Ground state of 4 logarithmic charges on the half-line x > −3 beside 2 fixed charges

4 classical unit charges move on the half-line x > −3, with the pair energy −ln|x − x′|. Each also has the energy U(x) = x − (3/2) ln|x + 3| − 2 ln|x|, from a uniform field, a charge 3/2 fixed at −3 and a charge 2 fixed at 0. Find the lowest energy E₀, and how many charges lie on each side of 0.

Bounds, including the cost of any other n, are rounded outwards (lower ones down, upper ones up). Gaps come from the printed bounds.

With the order fixed, and the number n of charges left of 0, every term is convex, so the energy lies above its tangent plane and a stationary point is that sector's minimum. Following Stieltjes, let y = Π(x − x_i). The force on x_i from the other mobile charges is y″/(2y′), and must equal U′ = 1 − (3/2)/(x + 3) − 2/x. So (x² + 3x)y″ + (−2x² + x + 12)y′ vanishes at all 4 zeros of y, and is a multiple of y. The leading power fixes the factor as −8x + λ, with λ still free.

Moving −8xy to the left leaves a tridiagonal eigenvalue problem for λ:
1 ↦ 8x
x ↦ 6x² + x + 12
x² ↦ 4x³ + 4x² + 30x
x³ ↦ 2x⁴ + 9x³ + 54x²
x⁴ ↦ 16x⁴ + 84x³
The leading minors of λ minus this matrix, by the three-term recursion, are
λ
λ² − λ − 96
λ³ − 5λ² − 272λ + 384
λ⁴ − 14λ³ − 443λ² + 3048λ + 17280
λ⁵ − 30λ⁴ − 387λ³ + 10976λ² + 14208λ − 340992

The last has 5 real roots. Each gives a y with a different n, as isolating its zeros in interval arithmetic shows, so every sector is covered. Σx and E use the unrounded zeros.
λ | Σx | zeros | n | E, at least
−18.356 | 17.178 | 1.185, 2.746, 4.974, 8.273 | 0 | −11.5744
−5.954 | 10.977 | −2.36, 1.851, 4.09, 7.396 | 1 | −16.2346
5.708 | 5.146 | −2.55, −1.758, 3.034, 6.419 | 2 | −17.549475
17.67 | −0.835 | −2.651, −2.066, −1.24, 5.123 | 3 | −15.7323
30.932 | −7.466 | −2.719, −2.257, −1.62, −0.87 | 4 | −10.5739
Each sector attains its E, so −17.549475 ≤ E₀ ≤ −17.549474, with n = 2. Any other n costs at least 1.3 more. For n = 2, y ≈ x⁴ − 5.146x³ − 16.77x² + 41.54x + 87.32.

Cluster bounds, for comparison. Averaging over all subsets of m charges, E is 12/(m(m − 1)) times the mean energy of a subset in the weaker field tU, with t = (m − 1)/3. The same equation gives a subset's minimum. The last column is the gap per pair, relative to the unit coupling.
m | t | best positions | minimum | factor | lower bound | gap
2 | 1/3 | −2.338, 4.977 | −3.57838 | 6 | −21.471 | 65%
3 | 2/3 | −2.355, 2.525, 6.57 | −9.09462 | 2 | −18.190 | 11%